Weighted clusters for the transverse-field Ising antiferromagnet on the triangular kagome lattice with the short diagonals of its dodecagons, J = (1, 1, 1, 1), h = 1.5

Spins 1/2 with Pauli matrices X, Y, Z sit on the infinite triangular kagome lattice with the short diagonals of its dodecagons. Its 2D cell has nine sites (A1 to A3, B1 to B6), and B1(0,−1) is B1 shifted by (0,−1) cells. Each cell's 30 bonds form four symmetry classes:
class 1, J₁ = 1: A1–B1(0,−1), A1–B3(1,−1), A1–B4, A1–B6, A2–B1, A2–B2, A2–B4, A2–B5, A3–B2, A3–B3, A3–B5(−1,0), A3–B6 (making a connected net)
class 2, J₂ = 1: B1–B3(1,0), B1–B5, B2–B4, B2–B6, B3–B5(−1,0), B4–B6 (making triangles)
class 3, J₃ = 1: A1–A2, A1–A2(0,−1), A1–A3, A1–A3(1,−1), A2–A3, A2–A3(1,0) (short diagonals, making a connected net)
class 4, J₄ = 1: B1–B2, B1–B6(0,1), B2–B3, B3–B4(−1,1), B4–B5, B5–B6(1,0) (short diagonals, making hexagons)
H = Σ J ZᵢZⱼ − h Σ Xᵢ counts each bond once, with h = 1.5. Bound the ground-state energy per site, e.

Bounds are rounded outwards (lower ones down, upper ones up). Unless stated otherwise, gaps and percentages come from the printed numbers.

Let z₁, z₂, z₃, z₄ be the means of ⟨ZZ⟩ over each class and x(A), x(B) those of ⟨X⟩ over each letter's sites. Then e = (4/3)z₁ + (2/3)z₂ + (2/3)z₃ + (2/3)z₄ − 0.5 x(A) − x(B). A site's X term anticommutes with its half of its bonds, of norm 4 at an A site and 3 at a B site. Their squares add, so e ≥ −(1/3)√(1.5² + 4²) − (2/3)√(1.5² + 3²) ≥ −3.6601.

Any state bounds e from above. These repeat a unit along the given cell vectors, perhaps with commuting or disjoint gates on top, so that interval arithmetic can evaluate them on the infinite lattice.
optimized unit | repeated by | e ≤
nine unentangled spins | (1,0) (0,1) | −1.8395
nine spins with 30 commuting gates exp(−iθSᶻSᶻ), one a bond, in local axes | (1,0) (0,1) | −1.9004
one 16-site and one 11-site cluster | (1,0) (1,−3) | −1.8875
one 16-site and one 11-site cluster joined by five 4-site and one 2-site gate | (1,0) (1,−3) | −1.9092

For Anderson's cluster bound, spread one cell's total couplings, 12 for z₁, 6 for z₂, 6 for z₃, 6 for z₄, −4.5 for x(A) and −9 for x(B), over the matching terms in a cluster, to make an operator W. Averaged over its symmetry copies, ⟨W⟩ = 9e in the ground state, so e ≥ λ/9 for its lowest eigenvalue λ. The weights can be tuned, and other terms added with weights that cancel over equivalent places, since neither changes that average. These are five of 38 clusters tried with tuned weights, each the best trade-off of bound and simplicity in its size range, except IV, picked as a weaker contrast:
I, a class-3 triangle with four of its 15 neighbours: A1, A2, A3, B2, B4, B6, B1
II, a class-3 triangle with six of its 15 neighbours: A1, A2, A3, B2, B4, B6, B1, B5, B3
III, a class-2 triangle with seven of its nine neighbours and one further site: B1, B5, B3(1,0), A1(0,1), A2, A3(1,0), B4(0,1), B6(0,1), B2(0,1), B2, B2(1,0)
IV, A1 with its eight neighbours and two further sites: A1, B4, B6, B1(0,−1), B3(1,−1), B2, B5(0,−1), A2, A3, A2(0,−1), A3(1,−1)
V, a class-3 triangle with nine of its 15 neighbours: A1, A2, A3, B2, B4, B6, B1, B3, B5, B1(0,−1), B5(−1,0), B3(1,−1)

The table has certified lower bounds on e, with the number of free weights in brackets. The gap is from a row's best bound to the best trial state's energy, relative to that energy's magnitude, 1.9092.
cluster | sites | bonds by class | equal weights | tuned weights | added pair terms | added three-site terms | gap | seconds
I | 7 | 7+3+3+1 | −2.2805 | −2.0846 (15) | −2.0268 (41) | −2.0161 (155) | 5.6% | 3
II | 9 | 9+4+3+3 | −2.1487 | −2.0261 (22) | −1.9938 (82) | not run | 4.4% | 7
III | 11 | 10+6+3+4 | −2.0892 | −2.0076 (14) | −1.9856 (53) | not run | 4.0% | 6
IV | 11 | 12+6+6+2 | −2.2367 | −2.0223 (6) | −1.9951 (17) | −1.9898 (63) | 4.2% | 6
V | 12 | 12+6+3+6 | −2.0753 | −1.9913 (3) | −1.9858 (7) | not run | 4.0% | 4
On III, tuned weights close 45% of the gap from −2.0892 and added pair terms 12%.

Number the sites of V from 1 to 12. Each row's terms share its weight evenly.
for | terms | equal weight | mean in a ground state of that W | tuned weight
z₁ | 1–5, 1–6, 2–4, 2–5, 3–4, 3–6 | 6 | −0.228 | 7.7
z₁ | 1–10, 1–12, 2–7, 2–9, 3–8, 3–11 | 6 | −0.088 | 4.3
z₂ | 4–5, 4–6, 5–6 | 3 | −0.298 | 6.1
z₂ | 7–9, 8–11, 10–12 | 3 | −0.539 | −0.1
z₃ | 1–2, 1–3, 2–3 | 6 | −0.284 | 6
z₄ | 4–7, 4–8, 5–9, 5–12, 6–10, 6–11 | 6 | −0.478 | 6
x(A) | 1, 2, 3 | −4.5 | 0.764 | −4.5
x(B) | 4, 5, 6 | −3 | 0.622 | −8.3
x(B) | 7, 8, 9, 10, 11, 12 | −6 | 0.732 | −0.7
Equal weights let z₁ be −0.228 on 1–5 but −0.088 on the equivalent 1–10. Tuning gives these two terms the weights 1.3 and 0.72, and both means become −0.186 in a mixture of the tuned W's lowest states. With these rounded weights, interval Cholesky factorization proves W ≥ −17.9218, so e ≥ −1.9914. The table's −1.9913 comes from a separate certificate, with the weights tuned to seven decimals.

That optimum still tells apart operators that the lattice makes equivalent. Added terms equalize the sets (a) and (b) in turn, each the best of up to four tried, using two of the four further free weights.
set | added terms | mean just before its turn | weight
(a) | Y₁Y₅, Y₁Y₆, Y₂Y₄, Y₂Y₅, Y₃Y₄, Y₃Y₆ | 0.119 | −0.7
(a) | Y₁Y₁₀, Y₁Y₁₂, Y₂Y₇, Y₂Y₉, Y₃Y₈, Y₃Y₁₁ | 0.183 | 0.7
(b) | Y₄Y₅, Y₄Y₆, Y₅Y₆ | 0.164 | 0.3
(b) | Y₇Y₉, Y₈Y₁₁, Y₁₀Y₁₂ | 0.053 | −0.3
The nine earlier weights are now 7.5, 4.5, 6.3, −0.3, 6, 6, −4.5, −8.1, −0.9. With this rounding, W ≥ −17.8779, so e ≥ −1.9865, a gain of 0.0049. With unrounded weights, the two steps bring 59% and 41% of the gain. The table's −1.9858 comes from a separate certificate, with all seven free weights tuned to seven decimals.

The best lower bound is the table's entry for III with added pair terms, whose certificate isn't printed. So −1.9856 ≤ e ≤ −1.9092, which is 0.0697 to 0.1461 below the unentangled state's −1.8395.
uncertified mean | optimum of cluster III | best trial state | difference × coefficient in e
z₁ | −0.2093 | −0.2507 | −0.0552
z₂ | −0.2509 | −0.2509 | 0.0000
z₃ | −0.2881 | −0.2625 | 0.0171
z₄ | −0.3332 | −0.2629 | 0.0469
x(A) | 0.7245 | 0.6512 | 0.0367
x(B) | 0.7628 | 0.7318 | 0.0310
The last column adds up to 0.0765, which differs from cluster III's gap of 0.0764 owing to rounding.

Retuning cluster III, without added terms, at other values of h gives these bounds, beside some of its uncertified means:
h | e ≥ | x(A) | x(B)
0 | −1.1112 | 0.003 | −0.002
0.5 | −1.3517 | 0.53 | 0.55
1 | −1.6528 | 0.65 | 0.66
2 | −2.4058 | 0.82 | 0.83
2.5 | −2.8349 | 0.88 | 0.89
3.5 | −3.7474 | 0.93 | 0.94
Used as a trial state at another h, the original ground state has energy e + (−(1/3)x(A) − (2/3)x(B))(h − 1.5), which can't be below that row's bound. Since e ≤ −1.9092, h = 3.5 gives (1/3)x(A) + (2/3)x(B) ≤ (−3.7474 + 1.9092)/(−2) ≤ 0.920 and h = 0.5 gives (1/3)x(A) + (2/3)x(B) ≥ (−1.3517 + 1.9092)/1 ≥ 0.557.